Closed-form bounds for a C₂₄H₁₈ hydrocarbon with four hexagons in the Hubbard model

The molecule is C₂₄H₁₈, with the SMILES C=Cc1cccc(C=Cc2cccc3c2ccc2ccccc23)c1. Its 24 carbons, numbered in that order, have one π orbital each, and the 27 bonds are 1–2–…–23, 3–24, 7–24, 10–15, 14–23 and 18–23. The Hamiltonian is H = −t Σ hᵢⱼ + U Σ nᵢ↑nᵢ↓, where hᵢⱼ = Σσ (c†ᵢσ cⱼσ + h.c.) hops along a bond. Here t = 1 and U = 6, so energies are in units of t.

We bracket E₀, the lowest energy of this finite lattice model with 24 π electrons, from the bond graph and its spectrum. Working figures are rounded, while bounds come from interval arithmetic.

Bounds are rounded outwards (lower ones down, upper ones up), and working figures to the nearest. Gaps and percentages come from the printed bounds, and a percentage after “at least” is rounded down.

The graph is bipartite, with the 12 atoms 1, 3, 5, 7, 9, 11, 13, 15, 17, 19, 21 and 23 on one sublattice and 12 on the other, so by Lieb's theorem the ground state has spin 0. Its adjacency matrix A has no zero eigenvalues, and the eigenvalues are ±x, where y = x² solves y¹² − 27y¹¹ + 314y¹⁰ − … + 100 = 0. So x = 2.4678, 2.2328, 2.0361, 1.6534, 1.5163, 1.4142, 1.2226, 1.1495, 0.8995, 0.7057, 0.6665 and 0.4229. Dropping the repulsion gives E₀ ≥ −2Σx ≥ −32.775.

Langer and Mattis's bound splits H − 36 by spin, into two copies of Tσ + 1.5Σsᵢ(nᵢσ − ½), where Tσ is one spin's hopping and sᵢ = 2nᵢ,−σ − 1 = ±1 is conserved. With s the diagonal matrix of those signs, each is at least −½tr√(A² + 2.25 − 1.5(As + sA)). Changing sign on one sublattice reverses only the last term, so by concavity it can be dropped:
E₀ ≥ 36 − tr√(A² + 2.25) ≈ 36 − 2(2.8879 + 2.6899 + 2.5290 + 2.2324 + 2.1329 + 2.0615 + 1.9351 + 1.8898 + 1.7490 + 1.6577 + 1.6414 + 1.5585) = −13.9302, and the certified bound is E₀ ≥ −13.931.

Counting closed walks avoids the eigenvalues. From tr A² = 54, Jensen's inequality gives E₀ ≥ 36 − 24√(9/4 + 2.25) ≥ −14.912. The graph has 27 bonds, 37 two-bond paths, 51 three-bond paths, seven three-armed stars and four 6-cycles, so tr A⁴ = 2×27 + 4×37 = 202 and tr A⁶ = 2×27 + 12×37 + 6×51 + 12×7 + 12×4 = 936. The Gauss rule with these moments of y = x² has nodes at the roots of 483y² − 2889y + 2435, 1.01514 and 4.96623, with weights 16.49911 and 7.50089. It can only overestimate √(y + 2.25), whose fourth derivative is negative, so E₀ ≥ −13.964, which recovers 97% of the 0.981 that Jensen lost.

For upper bounds, let the two spins fill the negative levels of −A with opposite staggered potentials ±Δ. At Δ = 2.6, with ω = √(x² + Δ²), each eigenvalue ±x contributes −x²/ω to the hopping energy and Δ/ω to the total staggered moment.

x | eigenvalues | ω | x²/ω | Δ/ω
2.4678 | 2 | 3.5847 | 1.6989 | 0.7253
2.2328 | 2 | 3.4272 | 1.4547 | 0.7586
2.0361 | 2 | 3.3024 | 1.2554 | 0.7873
1.6534 | 2 | 3.0812 | 0.8872 | 0.8438
1.5163 | 2 | 3.0098 | 0.7639 | 0.8638
1.4142 | 2 | 2.9597 | 0.6757 | 0.8785
1.2226 | 2 | 2.8731 | 0.5203 | 0.9049
1.1495 | 2 | 2.8428 | 0.4648 | 0.9146
0.8995 | 2 | 2.7512 | 0.2941 | 0.9450
0.7057 | 2 | 2.6941 | 0.1849 | 0.9651
0.6665 | 2 | 2.6841 | 0.1655 | 0.9687
0.4229 | 2 | 2.6342 | 0.0679 | 0.9870

The hopping energy is −16.8666, and the moment per atom is m = 0.87855. Each atom's double occupancy is (1 − mᵢ²)/4, and uneven moments only lower the total, so this spin-density wave's repulsion is at most 36(1 − m²) ≈ 8.2134, and E₀ ≤ −8.653. A self-consistent unrestricted determinant reaches −8.676, with |n↑ − n↓| = 0.94 (1), 0.89 (2, 4, 5, 6, 8, 9, 11, 12, 13, 16, 17, 19, 20, 21, 22, 24) and 0.84 (3, 7, 10, 14, 15, 18, 23) on the atoms in brackets.

A product of singlets puts the six-electron ground state on the hexagons {3, 4, 5, 6, 7, 24}, {10, 11, 12, 13, 14, 15} and {18, 19, 20, 21, 22, 23} (at most −2.6485 each) and the two-electron one on 1–2, 8–9 and 16–17 (3 − √13 = −0.6056 each). The other six bonds average to zero, so E₀ ≤ −9.762.

With the product of singlets, −13.931 ≤ E₀ ≤ −9.762, a gap of 43% of that state's binding energy from separate atoms. A matrix-product state of bond dimension 200 reaches −11.129, so at least 32% of that gap is on the upper side. The ground state is also a trial state at any other U′, with energy E₀ + (U′ − 6)D, where D = Σ⟨nᵢ↑nᵢ↓⟩. Langer and Mattis's bound is −21.672 at U′ = 2.5 and −7.449 at U′ = 13.5, so (−7.449 + 11.129)/7.5 ≤ D ≤ (−11.129 + 21.672)/3.5. The mean double occupancy D/24 therefore lies between 0.020 and 0.126.